Weighted cluster bounds for the mass-imbalanced Hubbard model on a two-dimensional net with 8-rings and two sites per cell at n = 1

Spin-½ electrons move on an infinite two-dimensional lattice with sites A and B in each cell. Each cell's bonds, with the far end's cell offset in brackets, are of two types:
  α: A–B
  β: A–A(0,1), B–B(1,1)
Each site has three bonds.

  H = Σ_bonds [−t↑ T↑_ij − t↓ T↓_ij] + Σ_sites (U/2) q_i²,

with T↑_ij = c†_i↑ c_j↑ + h.c., T↓_ij = c†_i↓ c_j↓ + h.c. and q_i = n_i − 1. Here t↑ = 1, t↓ = 0.8 and U = 4. There is n = 1 electron per site, with any magnetization, and e is the ground-state energy per site. How well do clusters of 2 to 8 sites bound e from below?

Bounds are rounded outwards (lower ones down, upper ones up), and levels are rounded down unless marked “about”. Unless stated otherwise, gaps and percentages come from the printed numbers.

Single bonds. Sharing each site's terms equally among its bonds writes H as a sum of two-site operators h.
  α, 1 per cell: h = −T↑_12 − 0.8 T↓_12 + (2/3)(q_1² + q_2²). With N = 0 to 4 electrons the lowest levels are 4/3, −1/3, 2/3 − (1/15)√829 ≥ −1.2529, −1/3 and 4/3.
  β, 2 per cell: the same h as α.
The minima add, so e ≥ [−1.2529 + 2 × (−1.2529)]/2 ≥ −1.8794.

Upper bounds come from trial states. Uncorrelated sites, filled at random so as to minimize just the on-site terms, have energy 0. A Hartree–Fock state in a doubled cell (local spins up to 0.37, hardly any net spin) gives e ≤ −0.5533. Separate strips holding 8/9 of the bonds, in matrix-product states of bond dimension 120, give e ≤ −0.5613. A gap is the distance from a lower bound to −0.5613, relative to the energy 0.5613 gained over the uncorrelated sites.

Anderson's clusters. Averaging a ground state over the lattice's symmetries keeps its energy and gives equivalent terms equal means. All sites are equivalent. So if a cluster operator h has the same total coefficient, for each type of term, as one cell of H − μ Σ q_i, then 2e = ⟨h⟩, which is at least the lowest level λ of h over all sectors of particle number and Sᶻ. Each bound has its own best μ, and a cluster's means refer to a mixture of the lowest states of h with the right density. The table gives the lower bound on e when each total is shared equally, and when the shares are optimized. Sites are named by position, so B10 is site B of cell (1,0).
row | sites | shape | bonds | largest sector | equal weights | optimized | gap | seconds
(a) | A00 B00 A01 | path | 1α 1β | 9 | −1.3819 | −1.2308 | 119% | <0.1
(b) | A00 B00 A01 B01 | path | 2α 1β | 36 | −1.4464 | −1.2186 | 117% | 0.1
(c) | A00 A01 B01 A02 | star | 1α 2β | 36 | −1.0093 | −0.8514 | 52% | 0.1
(d) | A00 B00 A01 B01 B11 | path | 2α 2β | 100 | −1.2764 | −1.1612 | 107% | 0.3
(e) | A00 B00 A01 B01 A02 | tree | 2α 2β | 100 | −1.0724 | −0.8432 | 50% | 0.5
(f) | A00 B00 A01 B01 A11 B11 | path | 3α 2β | 400 | −1.3309 | −1.1593 | 107% | 0.6
(g) | B00 A10 A11 B11 A12 B22 | tree | 1α 4β | 400 | −0.9774 | −0.8119 | 45% | 0.6
(h) | A00 B00 A01 B01 A11 B11 A12 | path | 3α 3β | 1225 | −1.2359 | −1.1492 | 105% | 4
(i) | A00 B00 A10 A11 B11 A12 B22 | tree | 2α 4β | 1225 | −1.0182 | −0.8048 | 43% | 4
(j) | A00 B00 A01 B01 A11 B11 A12 B12 | 8-ring | 4α 4β | 4900 | −1.1421 | −1.1421 | 103% | 3
(k) | B01 A10 A11 B11 A12 B12 A13 B23 | tree | 2α 5β | 4900 | −0.9573 | −0.7786 | 39% | 30
With equal weights (b), (d), (e), (f), (h), (i) and (j) each lose to some smaller cluster. Optimized, (c) with 4 sites beats every equal-weight row. At equal size, optimized (k) beats (j) despite having fewer bonds.

Number the sites as listed, from 1. Row (a) has bonds α 12, β 13. Its optimized weights, at μ = 0, round to
  h = −0.8 T↓_12 − 1.6 T↓_13 − T↑_12 − 2 T↑_13 + 2.95 q_1² − 0.04 q_2² + 1.09 q_3².
With 0, 1, 2, … electrons the lowest levels are about 4.00, −0.39, −2.459, −2.462, −2.459, −0.39, 4.00. The proved minimum gives e ≥ −2.4623/2 ≥ −1.2312. A separate certificate, not shown, has less rounded coefficients, and its own minimum over all particle numbers gives −1.2308.

Row (e) has bonds α 12 34, β 13 35. Its optimized weights, at μ = 0, round to
  h = −0.06 T↓_12 − 0.74 T↓_34 − 0.85 T↓_13 − 0.75 T↓_35 − 0.06 T↑_12 − 0.94 T↑_34 − 1.05 T↑_13 − 0.95 T↑_35 + 0.45 q_1² − 0.02 q_2² + 3.43 q_3² + 0.07 q_4² + 0.07 q_5².
The levels are about 4.00, −0.16, −1.44, −1.63, −1.681, −1.687, −1.681, −1.63, −1.44, −0.16, 4.00. The proved minimum gives e ≥ −1.6871/2 ≥ −0.8436. A separate certificate with less rounded coefficients gives −0.8432.

Row (g) has bonds α 34, β 14 23 35 46. Its optimized weights, at μ = 0, round to
  h = −0.8 T↓_34 − 1.6(T↓_14 + T↓_23 + T↓_35 + T↓_46)/4 − T↑_34 − 2(T↑_14 + T↑_23 + T↑_35 + T↑_46)/4 + 0.28(q_1² + q_2² + q_5² + q_6²)/4 + 3.72(q_3² + q_4²)/2.
The levels are about 4.00, 0.97, −0.85, −1.25, −1.55, −1.583, −1.624, −1.583, −1.55, −1.25, −0.85, 0.97, 4.00. The proved minimum gives e ≥ −1.6237/2 ≥ −0.8119.

Row (i) has bonds α 12 45, β 25 34 46 57. In its certificate, at μ = 0, h is the sum over rows of the coefficient times the average of the operators.
operators | equal share | mean at equal shares (uncertified) | optimized coefficient, rounded
T↑_ij on α bonds, total −1:
  T↑_12 | 1/2 | 0.78 | −0.04
  T↑_45 | 1/2 | 0.34 | −0.96
T↓_ij on α bonds, total −0.8:
  T↓_12 | 1/2 | 0.78 | −0.04
  T↓_45 | 1/2 | 0.33 | −0.76
T↑_ij on β bonds, total −2:
  T↑_25 | 1/4 | 0.38 | −0.61
  T↑_34, T↑_46 | 1/2 | 0.58 | −0.83
  T↑_57 | 1/4 | 0.73 | −0.56
T↓_ij on β bonds, total −1.6:
  T↓_25 | 1/4 | 0.37 | −0.51
  T↓_34, T↓_46 | 1/2 | 0.58 | −0.62
  T↓_57 | 1/4 | 0.73 | −0.47
q_i², total 4:
  q_1² | 1/7 | 0.24 | −0.01
  q_2² | 1/7 | 0.29 | 0.26
  q_3², q_6² | 2/7 | 0.18 | 0.1
  q_4² | 1/7 | 0.33 | 1.52
  q_5² | 1/7 | 0.32 | 1.97
  q_7² | 1/7 | 0.23 | 0.16
The levels are about 4.00, 1.07, −0.66, −1.15, −1.46, −1.576, −1.608, −1.610, −1.608, −1.576, −1.46, −1.15, −0.66, 1.07, 4.00. The proved minimum gives e ≥ −1.6098/2 = −0.8049. A separate certificate with less rounded coefficients gives −0.8048. Equal weights let ⟨T↓_12⟩ exceed ⟨T↓_45⟩ by 0.45, and the optimum brings both to about 0.46.

Reweighting (i) gains 0.2134, or 47% of its gap at equal weights. By the unrounded bounds of separate runs, reweighting only q_i² gives 26% of that gain, only T↑_ij gives 23%, only T↓_ij gives 20% and only q_i gives under 1%. Reweighting all but q_i² gives 29%, all but T↑_ij gives 66%, all but T↓_ij gives 73% and all but q_i gives over 99%.

The gap 0.2435 of (i) splits among the terms of H by the difference of their uncertified means:
term | coefficient per site | mean in the bound | in the best trial state | part of the gap
T↑_ij on α bonds | −0.5 | 0.45761 | 0.44465 | 0.0065
T↓_ij on α bonds | −0.4 | 0.45516 | 0.43817 | 0.0068
T↑_ij on β bonds | −1 | 0.51503 | 0.31355 | 0.2015
T↓_ij on β bonds | −0.8 | 0.51323 | 0.30090 | 0.1699
q_i² | 2 | 0.26589 | 0.19523 | −0.1413
These approximate parts add up to 0.2434.

Result: −0.7786 ≤ e ≤ −0.5613, a gap of 39%. The lower bound comes from row (k), by a separate certificate that is not shown. The best mean-field energy found, −0.5533, is too high by 0.0080 to 0.2253.